An electron in a layer with a Coulomb-like wall potential and an electric field: local-energy bounds

In effective atomic units, H = −½ d²/dz² − 1/z + 0.25z acts in the 1D continuum region 0 < z < 3, with ψ = 0 on both walls. The electric force is 0.25, towards the left wall. Bound E, the lowest level, from both sides.

Bounds, including intermediate ones, are rounded outwards (lower ones down, upper ones up). Gaps and shortfalls come from the printed numbers.

The term 0.25z is at least 0. Removing the wall at z = 3 lowers every level, to the Coulomb level n = 1, so E ≥ −1²/(2·1²) = −0.5000. A share 0.95 of the kinetic energy holds −1/z above its level n = 1, −0.5/0.95. The other 0.05 sees the empty cavity, whose lowest level exceeds 0.5483, so E ≥ 0.05·0.5483 − 0.5/0.95 ≥ −0.4990. The tangent 1/z ≤ (1/8)/z² + 2 turns the empty cavity's Bessel order 1/2 into 0. That function's first positive zero exceeds 2.404, so E ≥ 2.404²/18 − 2 ≥ −1.679.

Put z = 3x and write ψ = f(x). On 0 < x < 1,
  Hf = [−2x f″ − (12 − 27x²)f]/(36x).
The boundary conditions are f(0) = 0 and f(1) = 0. If f > 0 inside, E lies between the extremes of the local energy e = Hf/f (Barta). For e to stay finite, f needs f″(0) = −6f′(0) and f″(1) = 0.

For f = a₀ + a₁x + a₂x² + a₃x³ + a₄x⁴ that means a₀ = 0, 3a₁ + a₂ = 0, a₀ + a₁ + a₂ + a₃ + a₄ = 0 and a₂ + 3a₃ + 6a₄ = 0, so f = x − 3x² + 3x³ − x⁴ = x(1 − x)(1 − 2x + x²). It has a multiple zero at an end, and gives no two-sided bound.

Degree 5 allows:
  f = x(1 − x)(7 − 14x + 11x² − 3x³) = 7x − 21x² + 25x³ − 14x⁴ + 3x⁵,
  f′ = 7 − 42x + 75x² − 56x³ + 15x⁴,
  f″ = −42 + 150x − 168x² + 60x³,
  36x·Hf = −48x² + 225x³ − 519x⁴ + 639x⁵ − 378x⁶ + 81x⁷,
  e = (−16 + 59x − 114x² + 99x³ − 27x⁴)/(84 − 168x + 132x² − 36x³).
Expand both polynomials in x^j(1 − x)^(4 − j):
j | numerator | denominator | ratio
0 | −16 | 84 | −0.190
1 | −5 | 168 | −0.030
2 | −33 | 132 | −0.250
3 | −16 | 60 | −0.267
4 | 1 | 12 | 0.083
The denominators are positive, so f has no other zero and e is a weighted mean of the ratios. Rows 3 and 4, rounded outwards, prove −0.267 ≤ E ≤ 0.084. Subdivision sharpens that to −0.191 ≤ E ≤ 0.084, with e least at x = 0.

Degree 9 does better:
  f = x(1 − x)(92 − 184x + 133x² + 16x³ − 95x⁴ + 73x⁵ − 26x⁶ + 4x⁷) = 92x − 276x² + 317x³ − 117x⁴ − 111x⁵ + 168x⁶ − 99x⁷ + 30x⁸ − 4x⁹,
  f′ = 92 − 552x + 951x² − 468x³ − 555x⁴ + 1008x⁵ − 693x⁶ + 240x⁷ − 36x⁸,
  f″ = −552 + 1902x − 1404x² − 2220x³ + 5040x⁴ − 4158x⁵ + 1680x⁶ − 288x⁷,
  36x·Hf = −492x² + 1488x³ − 1608x⁴ − 189x⁵ + 3141x⁶ − 5169x⁷ + 4752x⁸ − 2625x⁹ + 810x¹⁰ − 108x¹¹,
  e = (−164 + 332x − 204x² − 267x³ + 780x⁴ − 943x⁵ + 641x⁶ − 234x⁷ + 36x⁸)/(1104 − 2208x + 1596x² + 192x³ − 1140x⁴ + 876x⁵ − 312x⁶ + 48x⁷).
Expand both polynomials in x^j(1 − x)^(8 − j):
j | numerator | denominator | ratio
0 | −164 | 1104 | −0.14855
1 | −980 | 6624 | −0.14795
2 | −2472 | 17052 | −0.14497
3 | −3703 | 25224 | −0.14680
4 | −3475 | 23760 | −0.14625
5 | −2137 | 14700 | −0.14537
6 | −858 | 5880 | −0.14592
7 | −208 | 1404 | −0.14815
8 | −23 | 156 | −0.14744
Rows 0 and 2, rounded outwards, prove −0.14856 ≤ E ≤ −0.14496. Subdivision sharpens that to −0.14856 ≤ E ≤ −0.14613, with e least at x = 0.

The next level is Δ ≈ 1.65 higher. Polynomials fitted to flatten e about a numerical solution's energy, checked exactly, give:
degree | lower | upper | gap/Δ | seconds
6 | −0.208 | −0.115 | 0.056 | 0.006
8 | −0.1478 | −0.1456 | 0.0013 | 0.01
10 | −0.146759 | −0.146701 | 3.5e-5 | 0.02
12 | −0.14673033 | −0.14673020 | 7.9e-8 | 0.02

At E ≈ −0.1467 the eigenfunction's series begins x − 3x² + 3.44x³ − 1.26x⁴ − 1.19x⁵, and f/92 begins x − 3x² + 3.45x³ − 1.27x⁴ − 1.21x⁵. The printed f of degree 9 has ⟨z⟩ ≈ 1.068, against 1.067 for the eigenfunction (both uncertified). Its bounds are 0.0015 Δ apart, while its mean energy is only 7.3e-8 Δ above E (from unrounded values). The comparison bounds fall short of the best upper bound by 0.21 Δ (free atom), 0.21 Δ (shared kinetic energy) and 0.93 Δ (inverse-square tangent).

The lowest level of H + gz is concave in g, with slope ⟨z⟩. Local-energy bounds put it above −0.136073 at g = 0.01, above −0.157420 at g = −0.01 and below −0.146730 at g = 0. The two chords give 1.0657 ≤ ⟨z⟩ ≤ 1.0690.